Electrons at fillings 1/7, 3/10 and 1/2 of graphene's N = 1 Landau level, with softened Coulomb repulsion

Spin-polarized electrons on the infinite plane are confined to graphene's N = 1 Landau level, with ν particles per flux quantum. Lengths are in magnetic lengths ℓ, and energies in e²/ℓ. The Coulomb law is softened over a length 3. The pair potential is v(r) = 1/√(r² + 9), with transform v̂(k) = 2π exp(−3k)/k. The level's form factor is F = 1 − (1/4)x, with x = k². We bound ε, the least interaction energy per particle less the uniform mean field, in this projected model.

Bounds are rounded outwards: lower ones and their terms down, and upper ones (the trial states' energies) up. Gaps and percentages come from the printed numbers.

The guiding centres Rⱼ have a structure factor s = ⟨|Σⱼ exp(ik·Rⱼ)|²⟩/N ≥ 0, averaged over angles and without the mean density's peak. Write x = k² and [f] = ∫s f exp(−x/2) dx. A particle has on average aₘ = 2ν − 2(−1)ᵐ + [Lₘ] ≥ 0 partners of relative angular momentum m, with Laguerre's Lₘ(x). The statistics make aₘ = 0 for even m. With U = (1 − (1/4)x)² v̂/(4π), ε = ε₀ + [U]/2, where ε₀ = −½∫U exp(−x/2) dx = −0.14187, rounded down. Since s ≥ 0, any W ≤ U has [W] ≤ [U]. A certificate is a W whose moment the constraints bound from below. Interval arithmetic proves each inequality for all x > 0.

Those are the pair constraints. For three-fermion operators O, ⟨O†O + OO†⟩ ≥ 0 gives matrix conditions on the same unknowns. T2 is for a pair with odd m and a hole with angular momentum j about it, up to some m + j. Its diagonal is aₘ/4 + [ψ] ≥ 1, where ψ = 2(i!/(i + l)!) xˡ Lᵢ⁽ˡ⁾(x)² exp(−x/2), i = min(m, j) and l = |m − j|. T1 is for three particles, up to some total angular momentum, and starts with 3a₁ + a₃ ≥ 16 − 16/(3ν).

ν = 1/7.
W = 0.02872L₀ + 0.01949L₁ + 0.01224L₂ + 0.0075L₃ + 0.00421L₄ + 0.00223L₅ + 0.00096L₆ + 0.00034L₇ = 0.07569 − 0.1026x + 0.10384x²/2 − 0.07774x³/6 + 0.04166x⁴/24 − 0.01513x⁵/120 + 0.00334x⁶/720 − 0.00034x⁷/5040 ≤ U

x | 0.5 | 1.1 | 2 | 4.2 | 7 | 9.8 | 15
U | 0.06490 | 0.01078 | 0.00127 | 1×10⁻⁶ | 0.00004 | 0.00003 | 0.00001
W | 0.03586 | 0.01075 | −0.00146 | −0.00003 | −0.00371 | −0.00058 | −0.06441

So [W] = 0.03314 − 0.15138ν + 0.01949a₁ + 0.0075a₃ + 0.00223a₅ + 0.00034a₇, and ε ≥ −0.14187 + 0.00575 = −0.13612.

ν = 3/10.
W = 0.004648L₀ + 0.002406L₁ + 0.001005L₂ + 0.000342L₃ + 0.000075L₄ + 0.000009L₅ = 0.008485 − 0.005787x + 0.002571x²/2 − 0.000732x³/6 + 0.00012x⁴/24 − 0.000009x⁵/120 ≤ U

x | 0.5 | 1 | 2.3 | 4 | 8.3 | 15 | 25.4
U | 0.06490 | 0.01400 | 0.00063 | 0 | 0.00004 | 0.00001 | 8×10⁻⁷
W | 0.00590 | 0.00387 | 0.00063 | −0.00070 | 0.00003 | −0.00466 | −0.02014

So [W] = 0.005942 − 0.01697ν + 0.002406a₁ + 0.000342a₃ + 0.000009a₅, and ε ≥ −0.14187 + 0.00042 = −0.14145.

ν = 1/2. No short certificate was found that gains much.

Upper bounds come from Hartree–Fock states. Uniform occupation gives νε₀, and each density wave adds its direct energy less its exchange.

State | ν = 1/7 | ν = 3/10 | ν = 1/2
uniform occupation | −0.0202 | −0.0425 | −0.0709
stripes | −0.1148 (period 6.9) | −0.1266 (period 5.6) | −0.1322 (period 5.3)
triangular Wigner crystal | −0.1307 | −0.1344 | −0.1347
triangular crystal of 2-particle bubbles | −0.1115 | −0.1316 | −0.1350
triangular crystal of 3-particle bubbles | – | −0.1242 | −0.1342

Optimized lower bounds follow, first from the pair constraints up to a given m, and last with one group of them left out.

Constraints | ν = 1/7 | ν = 3/10 | ν = 1/2 | Time
s ≥ 0 alone | −0.1419 | −0.1419 | −0.1419 | –
m ≤ 1 | −0.1414 | −0.1418 | −0.1419 | 0.04 s
m ≤ 3 | −0.1392 | −0.1415 | −0.1419 | 0.04 s
m ≤ 5 | −0.1372 | −0.1415 | −0.1419 | 0.05 s
m ≤ 7 | −0.1361 | −0.1415 | −0.1419 | 0.05 s
m ≤ 11 | −0.1355 | −0.1414 | −0.1419 | 0.07 s
m ≤ 15 | −0.1355 | −0.1414 | −0.1419 | 0.09 s
m ≤ 19 | −0.1355 | −0.1414 | −0.1419 | 0.1 s
pairs and T1 to 15 | −0.1355 | −0.1414 | −0.1415 | 0.2 s
pairs and T2 to 4 | −0.1355 | −0.1414 | −0.1419 | 0.1 s
pairs and T2 to 10 | −0.1355 | −0.1410 | −0.1414 | 0.3 s
pairs and T1 to 15 and T2 to 16 | −0.1354 | −0.1406 | −0.1412 | 1.4 s
m ≤ 19 without the statistics' zeros | −0.1355 | −0.1415 | −0.1419 | –
m ≤ 19 without aₘ ≥ 0 | −0.1419 | −0.1419 | −0.1419 | –

With gaps relative to the best trial state's gain over uniform occupation:
At ν = 1/7, −0.1354 ≤ ε ≤ −0.1307 (4.3%); T1 and T2 close 2.1% of the gap that pairs leave.
At ν = 3/10, −0.1406 ≤ ε ≤ −0.1344 (6.7%); T1 and T2 close 11% of the gap that pairs leave.
At ν = 1/2, −0.1412 ≤ ε ≤ −0.1350 (9.7%); T1 and T2 close 10% of the gap that pairs leave.

The first amplitudes at the relaxations' optima are uncertified, and 0 means under 0.0005. They're left out for ν = 1/2.

m | 1 | 3 | 5 | 7
pseudopotential Vₘ | 0.243 | 0.205 | 0.180 | 0.161
ν = 1/7: aₘ with pair constraints | 0 | 0 | 0 | 0
with T1 and T2 | 0 | 0 | 0 | 0
in the best trial state | 0 | 0.01 | 0.10 | 0.39
ν = 3/10: aₘ with pair constraints | 0 | 0 | 3.73 | 2.56
with T1 and T2 | 0 | 1.08 | 1.85 | 0.62
in the best trial state | 0.17 | 1.05 | 1.92 | 1.68